Error bounds on the number of promoted electrons in boroxine

Boroxine, B₃H₃O₃, is the planar ring O–BH–O–BH–O–BH, numbered 1 to 6 in that order. The ring atoms lie on a circle in the yz plane, with z pointing from its centre to O1 and numbers increasing from +z towards +y, and outside bonds are radial. Its bonds, and their symmetric copies, are O1–B2 = 1.37 and B–H = 1.19 Å. Ĥ is the Coulomb Hamiltonian of 6 π electrons (36 more are frozen) in 6 orbitals: π₁² π₂² π₃² of Hartree–Fock (RHF) in cc-pVDZ, and the 3 virtual π combinations closest to the STO-3G space. Its rounded integrals define a finite-basis problem, not the continuum one. Energies are in mEh, with totals counted from E(RHF) = −300.708 Eh. The Fock levels are π₁ −640, π₂ −544, π₃ −544, π₄ 231, π₅ 231 and π₆ 352. Percentages are uncertified weights of vectors in excitations i → a of the RHF determinant (only the largest are listed).

ψ is the lowest of 95 ¹A₁ states (in C₂v), and A is the number of promoted electrons, the total occupation of the orbitals that RHF leaves empty. Operators are projected on these states. Atomic orbitals are the valence STO-3G functions, projected on the active orbitals and Löwdin-orthogonalized. Enclose ⟨A⟩ in ψ from the means E, a and standard deviations σ, Δ of Ĥ, A in trial states φ: the normalized Møller–Plesset wavefunctions through a given order. A sharp floor under the second level may be used. Bounds are rounded outwards. Widths are taken from the printed bounds; other table entries, intermediate steps and diagnostics use unrounded values.

As an exception, ratios quoted in the text come from the printed numbers. Bounds on sin θ are rounded up, and the worst-case cos θ down.

The one-electron matrix of A has the rounded eigenvalues 0 (×3), 1 (×3). Filling the unrounded ones from either end with 3 pairs gives A₋ = 0 ≤ A ≤ A₊ = 6. The determinant is an eigenstate of A, with Δ = 0, and its σ² = 145² is 14% π₁ π₂ → π₄ π₆, 14% π₁ π₃ → π₅ π₆ and 11% π₃² → π₆². The second ¹A₁ level (42% π₃ → π₅), rounded down, is β = 461. A verified Cholesky factorization of Ĥ − β plus a rank-one term proves that only ψ lies below it (this step needs the whole matrix, and is not timed below).

Write ψ = φ cos θ + χ sin θ, with χ ⊥ φ. Any admixture of levels above β adds to the spread of φ's energy, so (Temple, Eckart) tan θ ≤ σ/(β − E), which for order 1 is 41.01/(461 + 14.5): at worst, sin θ = 0.0860 and cos θ = 0.9962. If B ⪰ 0 has mean b in φ, Cauchy–Schwarz gives ⟨B⟩ ≥ ⟨ψ|B|φ⟩²/b ≥ (b cos θ − Δ sin θ)²/b for a positive bracket (Weinhold). Here a = 0.014 and Δ = 0.1670. For B = A the bracket is 0.014×0.9962 − 0.1670×0.0860 = −0.0004, which adds nothing to A₋. For B = 6 − A the bracket is 5.986×0.9962 − 0.1670×0.0860 = 5.949, so ⟨A⟩ ≤ 6 − 5.949²/5.986 ≈ 0.09.

The same steps for each trial state, with the milliseconds taken to find it, give:
φ | dimension | ms | E | σ | a | Δ | sin θ ≤ | lower | upper
RHF | 1 | <0.1 | 0.0 | 145 | 0.000 | 0 | 0.300 | A₋ | 0.54
order 1 | 31 | 0.2 | −14.5 | 41.0 | 0.014 | 0.167 | 0.0860 | A₋ | 0.087
order 2 | 89 | 0.3 | −16.0 | 19.8 | 0.021 | 0.203 | 0.0416 | 0.007 | 0.048
order 3 | 95 | 0.5 | −16.4 | 10.7 | 0.025 | 0.220 | 0.0224 | 0.015 | 0.038
order 4 | 95 | 0.6 | −16.5 | 5.96 | 0.027 | 0.229 | 0.0125 | 0.021 | 0.034
order 6 | 95 | 0.7 | −16.6 | 1.92 | 0.0287 | 0.237 | 0.00403 | 0.0267 | 0.0307
order 8 | 95 | 0.9 | −16.6 | 0.621 | 0.0292 | 0.239 | 0.00131 | 0.0285 | 0.0299

Every other configuration has A ≥ 1, so the RHF determinant has a weight of at least 0.9701 in ψ. The width at order 8 is 4.8% of 0.0294, the distance from RHF's 0 to the uncertified true 0.0294.

Diagonalization (uncertified) gives E₀ = −16.58 and ⟨A⟩ = 0.02943, and locates the slack. For some of the trial states, the table compares the bound on sin θ that an exact E₀ would allow with the true value, and then shows what the error χ is made of and how much it changes ⟨A⟩:
φ | E − E₀ | Eckart's √((E − E₀)/(β − E₀)) | true sin θ | χ | cosine of χ and (A − a)φ | linear term, sin 2θ ⟨χ, Aφ⟩ | ⟨A⟩ − a
order 1 | 2.1 | 0.067 | 0.057 | 48% singles | 0.53 | 0.010 | 0.015
order 2 | 0.54 | 0.034 | 0.030 | 48% singles | 0.60 | 0.0072 | 0.0086
order 3 | 0.15 | 0.018 | 0.016 | 43% singles | 0.62 | 0.0043 | 0.0047
order 4 | 0.047 | 0.0099 | 0.0086 | 43% doubles | 0.62 | 0.0024 | 0.0026
order 6 | 0.0046 | 0.0031 | 0.0026 | 45% doubles | 0.61 | 0.00075 | 0.00076

At order 2, the bound on sin θ is 1.4 times the truth: it allows for an error only 478 above E₀, while the root-mean-square excitation is 669.

With order 8's sin θ ≤ 0.00131, other observables are bounded too:
observable | range | RHF | a | Δ | lower | upper
B2–O3 π bond order, ½(u†v + v†u) summed over spin, for their atomic p_x orbitals u and v, averaged over its C₂v images | [−1, 1] | 0.5078 | 0.5151 | 0.365 | 0.5141 | 0.5161
electric field gradient at B2, Σq(3x² − r²)/r⁵ over all other charges q, about that nucleus, averaged over its C₂v images (in a.u.) | [−1.55, 0.54] | 0.3807 | 0.3565 | 0.272 | 0.3557 | 0.3573